Testing a trial state with one node for a well with exponential walls

(a) A particle on the line has H = −d²/dx² + V with V = 4e^(−2x) − (1/4)e^(−x) + (1/4)e^(2x) (ħ²/2m = 1). E₀ < E₁ < … are its levels. Put y = e^(−x) > 0, so that y′ = −y and V = 4y² − y/4 + 1/(4y²). The state ψ = (y − 7/12)φ with φ = y³ e^(−5y) has as many nodes as the eigenfunction of E₁, and mean energy C. Prove or refute the claim E₁ ≤ C.
(b) As in (a), with V = 4e^(−2x) − (1/4)e^(−x) + 2e^(2x) (which becomes 4y² − y/4 + 2/y²), ψ = (y − 7/8)φ and φ = y⁴ e^(−4y).

Bounds are rounded outwards (lower ones down, upper ones up), and C is rounded towards E₁. Gaps and percentages come from the rounded numbers as printed.

(a) The variational principle covers the trial state only if it is orthogonal to the exact lowest state. Here ψ′/φ = 5y² − 83y/12 + 7/4. Averaging over the normalized φ², ⟨yⁿ⁺¹⟩/⟨yⁿ⟩ = (n + 6)/10, so ⟨1/y²⟩ = 5, ⟨1/y⟩ = 2, ⟨y⟩ = 3/5, ⟨y²⟩ = 21/50, ⟨y³⟩ = 42/125 and ⟨y⁴⟩ = 189/625. Then
  norm = ⟨y² − 7y/6 + 49/144⟩ = 21/50 − 7/10 + 49/144 = 217/3600
  kinetic = ⟨25y⁴ − 415y³/6 + 9409y²/144 − 581y/24 + 49/16⟩ = 189/25 − 581/25 + 65863/2400 − 581/40 + 49/16 = 721/2400
  potential = ⟨4y⁴ − 59y³/12 + 119y²/72 − 49y/576 + 1/4 − 7/(24y) + 49/(576y²)⟩ = 756/625 − 413/250 + 833/1200 − 49/960 + 1/4 − 7/12 + 245/576 = 52693/180000
so C = (721/2400 + 52693/180000)/(217/3600) = 53384/5425 > 9.84.

Let ξ = P exp(−∫W dx) have one node. States that vanish at ξ's node form a subspace of codimension one, on which Barta's argument works on each side, so E₁ ≥ inf U with U = Hξ/ξ = V + W′ − W² + (2WP′ − P″)/P. W is chosen to cancel the pole, and primes mean d/dx. Take P = y − 1/2 and W = −2y − 1/2 + 1/(2y). Then
  2WP′ − P″ = 4y² − 1 = (4y + 2)(y − 1/2)
  V + W′ − W² = −y/4 + 7/4 + 1/y
  U = 15y/4 + 15/4 + 1/y
  y(U − 38/5) = 15y²/4 − 77y/20 + 1 = (15/4)(y − 77/150)² + 71/6000 ≥ 0
so E₁ ≥ 38/5 = 7.6.

A second Ritz value is always an upper bound. Take φ = y³ e^(−6y) and the orthogonal χ = (y − 1/2)φ. Matrix elements are taken as (g, Hh) = ∫(g′h′ + Vgh). Averaging over the normalized φ², ⟨yⁿ⁺¹⟩/⟨yⁿ⟩ = (n + 6)/12, so ⟨1/y²⟩ = 36/5, ⟨1/y⟩ = 12/5, ⟨y⟩ = 1/2, ⟨y²⟩ = 7/24, ⟨y³⟩ = 7/36 and ⟨y⁴⟩ = 7/48. Then
  (φ, Hφ) = ⟨40y² − 145y/4 + 9 + 1/(4y²)⟩ = 35/3 − 145/8 + 9 + 9/5 = 521/120
  (φ, Hχ) = ⟨40y³ − 249y²/4 + 241y/8 − 9/2 + 1/(4y) − 1/(8y²)⟩ = 70/9 − 581/32 + 241/16 − 9/2 + 3/5 − 9/10 = −167/1440
  (χ, Hχ) = ⟨40y⁴ − 353y³/4 + 273y²/4 − 337y/16 + 5/2 − 1/(4y) + 1/(16y²)⟩ = 35/6 − 2471/144 + 637/32 − 337/32 + 5/2 − 3/5 + 9/20 = 287/720
  ‖χ‖² = ⟨y² − y + 1/4⟩ = 7/24 − 1/2 + 1/4 = 1/24
The Ritz values solve (E − 521/120)(E − 287/30) = 27889/86400, so E₀ ≤ 1669/240 − √((209/80)² + 27889/86400) < 4.29 and E₁ ≤ 1669/240 + √((209/80)² + 27889/86400) < 9.63. That is less than C, so the claim is true here.

So 7.60 ≤ E₁ ≤ 9.63, a gap of 42% of the spacing E₁ − E₀ (4.82). Numerically (uncertified) E₁ ≈ 8.903. On the same scale the lower bound misses it by 27%, and the upper by 15%.

(b) Here ψ′/φ = 4y² − 17y/2 + 7/2. Averaging over the normalized φ², ⟨yⁿ⁺¹⟩/⟨yⁿ⟩ = (n + 8)/8, so ⟨1/y²⟩ = 32/21, ⟨1/y⟩ = 8/7, ⟨y⟩ = 1, ⟨y²⟩ = 9/8, ⟨y³⟩ = 45/32 and ⟨y⁴⟩ = 495/256. Then
  norm = ⟨y² − 7y/4 + 49/64⟩ = 9/8 − 7/4 + 49/64 = 9/64
  kinetic = ⟨16y⁴ − 68y³ + 401y²/4 − 119y/2 + 49/4⟩ = 495/16 − 765/8 + 3609/32 − 119/2 + 49/4 = 27/32
  potential = ⟨4y⁴ − 29y³/4 + 7y²/2 − 49y/256 + 2 − 7/(2y) + 49/(32y²)⟩ = 495/64 − 1305/128 + 63/16 − 49/256 + 2 − 4 + 7/3 = 1243/768
so C = (27/32 + 1243/768)/(9/64) = 1891/108 > 17.50.

Take P = y − 4/5 and W = −2y − 3/5 + 34/(25y). Then
  2WP′ − P″ = 4y² + y/5 − 68/25 = (4y + 17/5)(y − 4/5)
  V + W′ − W² = −13y/20 + 127/25 + 374/(125y) + 94/(625y²)
  U = 67y/20 + 212/25 + 374/(125y) + 94/(625y²)
  y²(U − 74/5) = 67y³/20 − 158y²/25 + 374y/125 + 94/625 = (67/20)y(y − 316/335)² + 94y/8375 + 94/625 ≥ 0
so E₁ ≥ 74/5 = 14.8.

Take φ = y⁴ e^(−9y/2) and the orthogonal χ = (y − 8/9)φ. Averaging over the normalized φ², ⟨yⁿ⁺¹⟩/⟨yⁿ⟩ = (n + 8)/9, so ⟨1/y²⟩ = 27/14, ⟨1/y⟩ = 9/7, ⟨y⟩ = 8/9, ⟨y²⟩ = 8/9, ⟨y³⟩ = 80/81 and ⟨y⁴⟩ = 880/729. Then
  (φ, Hφ) = ⟨97y²/4 − 145y/4 + 16 + 2/y²⟩ = 194/9 − 290/9 + 16 + 27/7 = 193/21
  (φ, Hχ) = ⟨97y³/4 − 2243y²/36 + 470y/9 − 128/9 + 2/y − 16/(9y²)⟩ = 1940/81 − 4486/81 + 3760/81 − 128/9 + 18/7 − 24/7 = −52/567
  (χ, Hχ) = ⟨97y⁴/4 − 3181y³/36 + 9445y²/81 − 5200y/81 + 1186/81 − 32/(9y) + 128/(81y²)⟩ = 21340/729 − 63620/729 + 75560/729 − 41600/729 + 1186/81 − 32/7 + 64/21 = 8702/5103
  ‖χ‖² = ⟨y² − 16y/9 + 64/81⟩ = 8/9 − 128/81 + 64/81 = 8/81
The Ritz values solve (E − 193/21)(E − 4351/252) = 338/3969, so E₀ ≤ 6667/504 − √((2035/504)² + 338/3969) < 9.18 and E₁ ≤ 6667/504 + √((2035/504)² + 338/3969) < 17.28. That is less than C, so the claim is true here.

So 14.80 ≤ E₁ ≤ 17.28, a gap of 33% of the spacing E₁ − E₀ (7.59). Numerically (uncertified) E₁ ≈ 16.621. On the same scale the lower bound misses it by 24%, and the upper by 8.7%.